The magnetization curve of a spin-½ Heisenberg strip with five sites, two squares and six hexagons per cell

Each cell n ∈ ℤ has spins aₙ, bₙ, cₙ, dₙ and fₙ of length ½ (ħ = 1), and

H = H₀ − h Sᶻ_total, with H₀ = Σₙ [aₙ·cₙ + aₙ·dₙ + bₙ·cₙ + bₙ·dₙ + bₙ·fₙ + fₙ·bₙ₊₁ + cₙ·aₙ₊₁ + dₙ·bₙ₊₁].

Bound M, the ground state's Sᶻ per cell, for h ≥ 0.

Bounds on energies, M and h are rounded outwards (lower ones down, upper ones up). Widths come from the printed bounds.

Let e(h) be the ground-state energy per cell. At h = 1.2, the translates of

K = a₁·c₁ + a₁·d₁ + b₁·c₁ + b₁·d₁ + b₁·f₁ + f₁·b₂ + c₁·a₂ + d₁·b₂ − 0.75 aᶻ₁ − 0.45 aᶻ₂ − 0.5 bᶻ₁ − 0.7 bᶻ₂ − 1.2 cᶻ₁ − 1.2 dᶻ₁ − 1.2 fᶻ₁

add up to H. The lowest sectors of K begin at −3.532 for total Sᶻ = −½ (35 states), −3.735 for ½ (35), −3.546 for 3/2 (21) and −2.736 for 5/2 (7). So e(1.2) ≥ −3.735.

Below, L ≤ e comes in the same way from clusters of up to ten spins, with the best added operator that cancels between translates. These are separate certificates, which are not printed, and L(1.2) = −3.515 improves on the bound from K. A matrix-product state with ⟨H₀⟩ ≤ ε and magnetization m (both rounded safely) gives e ≤ U = ε − hm, rounded up. Reversing all spins shows that M ≥ 0 for h > 0. A ground state at h is a trial state at h′, so (h′ − h)M ≤ U(h) − L(h′), and the best h′ on each side gives the last column. A cluster certificate proves M = 2.5 for h > 3.619.

h | ε | m | U | L | proved M
0 | −2.7944 | 0.5 | −2.7944 | −2.888 | within ±0.61
0.3 | −2.7944 | 0.5 | −2.9444 | −3.037 | 0.18 to 0.64
0.6 | −2.7944 | 0.5 | −3.0944 | −3.187 | 0.34 to 0.71
0.9 | −2.7944 | 0.5 | −3.2444 | −3.337 | 0.39 to 0.87
1.2 | −2.5592 | 0.7207 | −3.424 | −3.515 | 0.44 to 1.07
1.5 | −2.2955 | 0.9162 | −3.6698 | −3.762 | 0.55 to 1.24
1.8 | −1.9624 | 1.1178 | −3.9744 | −4.062 | 0.76 to 1.46
2.1 | −1.5178 | 1.3452 | −4.3427 | −4.41 | 0.96 to 1.60
2.4 | −1.1816 | 1.5 | −4.7816 | −4.848 | 1.23 to 1.72
2.7 | −0.8875 | 1.6106 | −5.2361 | −5.299 | 1.37 to 1.92
3 | −0.2203 | 1.8454 | −5.7565 | −5.812 | 1.52 to 2.09
3.3 | 0.4539 | 2.0593 | −6.3417 | −6.41 | 1.76 to 2.23
3.6 | 1.6349 | 2.3989 | −7.0011 | −7.0091 | 1.98 to 2.497
3.9 | 2 | 2.5 | −7.75 | −7.75 | 2.5

The trial states stay at m ≈ 1/2 (1/5 of saturation) from h = 0 to 0.9, but with U − L up to 0.0936 there, M is held only loosely. The trial state at h = 0 has, averaged over n, ⟨aᶻₙ⟩ = −0.287, ⟨bᶻₙ⟩ = −0.306, ⟨cᶻₙ⟩ = 0.338, ⟨dᶻₙ⟩ = 0.352, ⟨fᶻₙ⟩ = 0.403, ⟨aₙ·cₙ⟩ = −0.391, ⟨aₙ·dₙ⟩ = −0.406, ⟨bₙ·cₙ⟩ = −0.309, ⟨bₙ·dₙ⟩ = −0.327, ⟨bₙ·fₙ⟩ = −0.354, ⟨fₙ·bₙ₊₁⟩ = −0.354, ⟨cₙ·aₙ₊₁⟩ = −0.351 and ⟨dₙ·bₙ₊₁⟩ = −0.302.

At h = 0.6, the rows 0 and 1.2 give (−2.888 + 3.0944)/0.6 ≤ M ≤ (−3.0944 + 3.515)/0.6. That interval depends on the cluster (a run of sites in the order a₁, b₁, c₁, d₁, f₁, a₂, …) as follows. The row a₁…b₂ beats the −3.735 of K on the same cluster, because K has only simple weights and no other added operator.

best of up to three clusters of each length, by the sum of both L | L(0) | L(1.2) | M(0.6) | width, as a part of saturation | time
a₁…b₂ | −3.316 | −3.702 | 0 to 1.02 | 41% | 0.2 s
c₁…f₂ | −2.902 | −3.77 | 0.32 to 1.13 | 32% | 0.5 s
c₁…a₃ | −2.89 | −3.62 | 0.34 to 0.88 | 22% | 1 s
first table (up to 10 spins) | −2.888 | −3.515 | 0.34 to 0.71 | 15% | 8 s

The rounded table can't prove an exactly flat plateau, but it limits how wide one can be. A state of magnetization M has ⟨H₀⟩ ≥ L + hM for every row of the first table. To be a ground state it must lie at or below every trial energy, which is possible only between the fields listed here for chosen values of M.

M | ⟨H₀⟩ ≥ | lowest h | highest h
1/2 | −2.887 | 0 | (−2.2955 + 2.887)/(0.9162 − 0.5) ≤ 1.43
3/2 | −1.248 | (−1.248 + 1.9624)/(1.5 − 1.1178) ≥ 1.86 | (−0.2203 + 1.248)/(1.8454 − 1.5) ≤ 2.98